Casimir inequalities for a spin-(½, ½, 1) Heisenberg strip with three sites, one triangle and one pendant spin per cell

Each cell n ∈ ℤ has spins aₙ, bₙ and cₙ of lengths ½, ½ and 1 (ħ = 1), and

H = Σₙ [aₙ·bₙ + aₙ·cₙ + cₙ·aₙ₊₁ + aₙ·aₙ₊₁].

Bound the ground-state energy per cell, e, in exact rationals by adding angular momenta.

Bounds and percentage ranges are rounded outwards (lower ends down, upper ends up), but a fraction's decimal after ≈ is rounded to the nearest. The gap and percentages come from the printed bounds.

Averaged over n, let x = ⟨aₙ·bₙ⟩, y = ⟨aₙ·cₙ + cₙ·aₙ₊₁⟩/2 and z = ⟨aₙ·aₙ₊₁⟩, so that e = x + 2y + z. A block here is two groups of spins, with one coupling inside each and one between them. The pairs in a group of total length A add up to [A(A + 1) − Σs(s + 1)]/2, and groups of lengths A ≥ B have a scalar product in [−B(A + 1), AB]. A block's lowest level, averaged over its images under the lattice's symmetries, is a linear inequality on the means, and a linear program combines these.

Single bonds give x ≥ −3/4, y ≥ −1 and z ≥ −3/4, so e ≥ −3/4 − 2 − 3/4 = −7/2 = −3.5.

Blocks of three spins:
- a₁·(b₁ + c₁) ≥ −½×(3/2 + 1), so x + y ≥ −5/4 (the last optimum had −7/4).
- With a₁ + a₂ of length 0 or 1, c₁·(a₁ + a₂) + 2 a₁·a₂ is at least 0 − 3/2 = −3/2 or −2 + 1/2 = −3/2, so y + z ≥ −3/4 (was −7/4).
Then e = (x + y) + (y + z) ≥ −5/4 − 3/4 = −2. An optimal point is x = −1/2, y = −3/4, z = 0. Such blocks of four, five or six gain nothing in x, y and z alone.

Bring in the uncoupled p = ⟨bₙ·cₙ + cₙ·bₙ₊₁⟩/2 and q = ⟨aₙ·bₙ₊₁ + bₙ·aₙ₊₁⟩/2, which must cancel in the end:
- a₂·(c₁ + b₂ + c₂) ≥ −½×(5/2 + 1), so x + 2y ≥ −7/4 (was −2).
- With b₁ + c₁ + a₂ of length 0, 1 or 2, 4 a₁·(b₁ + c₁ + a₂) + b₁·c₁ + b₁·a₂ + c₁·a₂ is at least 0 − 7/4 = −7/4, −4 − 3/4 = −19/4 or −6 + 5/4 = −19/4, so 4x + 5y + 4z + p + q ≥ −19/4.
- With c₁ + a₂ of length ½ or 3/2, −3 b₁·(c₁ + a₂) + c₁·a₂ is at least −3/4 − 1 = −7/4 or −9/4 + 1/2 = −7/4, so y − 3p − 3q ≥ −7/4.
Then e = (2/5)(x + 2y) + (3/20)(4x + 5y + 4z + p + q) + (2/5)(y + z) + (1/20)(y − 3p − 3q) ≥ −7/10 − 57/80 − 3/10 − 7/80 = −9/5 = −1.8. An optimal point is x = −7/20, y = −7/10, z = −1/20, p = 1/10, q = 1/4.

Bring in the uncoupled r = ⟨cₙ·cₙ₊₁⟩ and t = ⟨aₙ·cₙ₊₁ + cₙ·aₙ₊₂⟩/2, which must cancel in the end:
- With c₁ + b₂ + c₂ + a₃ of length 0, 1, 2 or 3, 6 a₂·(c₁ + b₂ + c₂ + a₃) + c₁·b₂ + c₁·c₂ + c₁·a₃ + b₂·c₂ + b₂·a₃ + c₂·a₃ is at least 0 − 11/4 = −11/4, −6 − 7/4 = −31/4, −9 + 1/4 = −35/4 or −12 + 13/4 = −35/4, so 6x + 13y + 6z + 2p + q + r + t ≥ −35/4.
- With a₁ + a₂ of length 0 or 1, (a₁ + a₂)·(b₁ + c₁ + b₂) + 3 a₁·a₂ is at least 0 − 9/4 = −9/4 or −3 + 3/4 = −9/4, so 2x + 2y + 3z + 2q ≥ −9/4.
- With c₁ + b₂ + c₂ of length ½, 3/2 or 5/2, 5 a₂·(c₁ + b₂ + c₂) + c₁·b₂ + c₁·c₂ + b₂·c₂ is at least −15/4 − 2 = −23/4, −25/4 − 1/2 = −27/4 or −35/4 + 2 = −27/4, so 5x + 10y + 2p + r ≥ −27/4.
- With a₁ + b₁ of length 0 or 1, −2 a₂·(a₁ + b₁) + a₁·b₁ is at least 0 − 3/4 = −3/4 or −1 + 1/4 = −3/4, so x − 2z − 2q ≥ −3/4.
- With c₁ + b₂ and c₂ + a₃ of lengths (½, ½), (½, 3/2), (3/2, ½) or (3/2, 3/2), −3 (c₁ + b₂)·(c₂ + a₃) + c₁·b₂ + 3 c₂·a₃ is at least −3/4 − 1 − 3 = −19/4, −9/4 − 1 + 3/2 = −7/4, −9/4 + 1/2 − 3 = −19/4 or −27/4 + 1/2 + 3/2 = −19/4, so 3y − 2p − 3q − 3r − 3t ≥ −19/4.
- c₁·c₂ ≤ 1×1, so r ≤ 1.
Then e = (30/251)(6x + 13y + 6z + 2p + q + r + t) + (29/251)(2x + 2y + 3z + 2q) + (1/251)(5x + 10y + 2p + r) + (8/251)(x − 2z − 2q) + (14/251)(y − 3p − 3q) + (10/251)(3y − 2p − 3q − 3r − 3t) − (1/251)r ≥ −525/502 − 261/1004 − 27/1004 − 6/251 − 49/502 − 95/502 − 1/251 = −827/502 ≈ −1.6474. An optimal point is x = −679/1004, y = −265/502, z = 85/1004, p = 457/1004, q = −12/251, r = 1, t = −201/1004.

All two-group blocks of up to six among seven consecutive spins (ordered a₁, b₁, c₁, a₂, …), with 13 unknowns, give e ≥ −1.6418 from 12 inequalities, a separate certificate that is not printed. The uncoupled p, q, r and t were picked with hindsight, by trying subsets of the means in this program's certificate.

From above, take products of blocks in which two groups at full length are coupled to their least total spin. The projection theorem gives the moments, and a bond between blocks has their product. Periods of 1, 2 and 3 cells were searched.
- Single spins, repeated every cell: point a₁ up and b₁, c₁ down. Then x = −1/4, y = −1/2 and z = 1/4, so e ≤ −1.
- Pairs, repeated every cell: couple c₁ with a₂ to total spin ½, pointing up, so that ⟨c₁·a₂⟩ = −1, ⟨cᶻ₁⟩ = 2/3 and ⟨aᶻ₂⟩ = −1/6; point b₁ up. Then x = −1/12, y = (−1 − 1/9)/2 = −5/9 and z = 1/36, so e ≤ −7/6 ≈ −1.1667.
- Up to five spins, repeated every cell: couple b₁ + c₁ (spin 3/2) with a₁ to total spin 1, pointing up, so that ⟨a₁·b₁⟩ = −5/12, ⟨a₁·c₁⟩ = −5/6, ⟨bᶻ₁⟩ = 5/12, ⟨cᶻ₁⟩ = 5/6 and ⟨aᶻ₁⟩ = −1/4. Then x = −5/12, y = (−5/24 − 5/6)/2 = −25/48 and z = 1/16, so e ≤ −67/48 ≈ −1.3958.

Numerically, locally translation-invariant density matrices on 9 spins certify e ≥ −1.56454 (0.6 s for the best cluster tried), and a matrix-product state of bond dimension 32 certifies e ≤ −1.56405 (0.6 s). The gap between the rational bounds −1.6418 (from all two-group blocks) and −67/48 is 0.246, about 16% of |e| ≈ 1.56405. By the numerical bounds, the rational lower bound's own error is 31 to 32% of that gap.

The matrix-product state has x = −0.412, y = −0.632, z = 0.111, p = 0.455, q = −0.116, r = 0.851 and t = −0.238 (uncertified). Its excess over −827/502 is the sum of each inequality's slack times its multiplier:

inequality | slack | multiplier | product
6x + 13y + 6z + 2p + q + r + t ≥ −35/4 | 0.135 | 30/251 | 0.016
2x + 2y + 3z + 2q ≥ −9/4 | 0.263 | 29/251 | 0.030
5x + 10y + 2p + r ≥ −27/4 | 0.131 | 1/251 | 0.001
x − 2z − 2q ≥ −3/4 | 0.348 | 8/251 | 0.011
y − 3p − 3q ≥ −7/4 | 0.101 | 14/251 | 0.006
3y − 2p − 3q − 3r − 3t ≥ −19/4 | 0.453 | 10/251 | 0.018
r ≤ 1 | 0.149 | 1/251 | 0.001

These products, from the rounded means, add up to 0.083.